Local energies of the spin-½ compass J₁–J₃ chain

Each site n ∈ ℤ has a spin Sₙ of length ½ (ħ = 1), and

H = Σₙ [SˣₙSˣₙ₊₁ + 0.5 SᶻₙSᶻₙ₊₃].

Bound the ground-state energy per site, e, by Barta's inequality with Jastrow functions.

Bounds are rounded outwards (lower ones down, upper ones and ⟨H⟩ up). Gaps come from the printed bounds.

Turning S₁, S₃, … by π about z leaves no positive off-diagonal element. The ground state is then nonnegative, so for any ψ > 0, e is an average of the local energy Hψ/ψ per site over configurations, and at least its minimum.

For ψ = 1 the local energy is −0.125 on the repeated pattern ↑, −0.375 on ↑↓ and −0.25 on ↑↑↑↓, and a search of all patterns finds nothing lower than −0.375.

For ψ = Πₙ u^(2 SᶻₙSᶻₙ₊₃), lowering Sᶻₙ and lowering Sᶻₙ₊₁ multiplies ψ by u^(−2Sᶻₙ₋₃ − 2Sᶻₙ₋₂ − 2Sᶻₙ₊₃ − 2Sᶻₙ₊₄); lowering Sᶻₙ and raising Sᶻₙ₊₁, by u^(−2Sᶻₙ₋₃ + 2Sᶻₙ₋₂ − 2Sᶻₙ₊₃ + 2Sᶻₙ₊₄) (with the values before the move).

pattern | local energy | at u = 8/9
↑ | 0.125 − 0.25u⁻⁴ | −0.2755
↑↓ | −0.125 − 0.25u⁴ | −0.2811
↑↑↑↓ | −0.125(u⁻² + u²) | −0.2570
↑↑↓↓ | −0.25 | −0.2500

Each piece of the local energy depends on at most eight consecutive spins, so a configuration is a path through overlapping words, and the lowest is a cycle. The table shows a few, including the lowest from a search of them all, the pattern ↑↓, so e ≥ −0.2811.

A matrix-product state of bond dimension 32 gives e ≤ −0.2579. Each row below optimizes one factor for every product of z components of its type and of even degree. The factors printed above were simplified, so a row of the same type can do better. A gap is the distance to −0.2579 as a fraction of |e| ≈ 0.2579.

products | factors | e ≥ | gap | some lowest patterns | ⟨H⟩ in ψ | time
pairs, distance ≤ 1 | 1 | −0.375 | 45% | ↑↓, ↑↑↑↓↓↓ | −0.24999 | 0.01 s
pairs, distance ≤ 2 | 2 | −0.375 | 45% | ↑↓, ↑↑↑↓↓↓ | −0.24999 | 0.01 s
pairs, distance ≤ 3 | 3 | −0.280 | 8.6% | ↑, ↑↓, ↑↑↓ | −0.25784 | 0.01 s
pairs, distance ≤ 4 | 4 | −0.280 | 8.6% | ↑, ↑↓, ↑↑↓ | −0.25784 | 0.01 s
pairs, distance ≤ 5 | 5 | −0.280 | 8.6% | ↑, ↑↓, ↑↑↓ | −0.25784 | 0.03 s
pairs, distance ≤ 6 | 6 | −0.2679 | 3.9% | ↑↓, ↑↑↓↓, ↑↑↑↓↓↓ | not computed | 0.2 s
degree ≤ 4, distance ≤ 5 | 15 | −0.269 | 4.3% | ↑↓, ↑↑↑↑↑↓, ↑↑↑↓↓↓ | −0.25780 | 0.1 s
degree ≤ 4, distance ≤ 6 | 26 | −0.2624 | 1.7% | ↑↓, ↑↑↑↓, ↑↑↓↓ | not computed | 0.5 s

So local energies and that state give −0.2624 ≤ e ≤ −0.2579. The lower bound comes from the optimized factors of the row “degree ≤ 4, distance ≤ 6”, by a separate certificate that is not printed. For comparison, locally translation-invariant density matrices on seven spins give e ≥ −0.2591 (0.4 s), a gap of 0.0012, which is 3.8 times narrower than the 0.0045 of local energies. Altogether, with those density matrices, −0.2591 ≤ e ≤ −0.2579.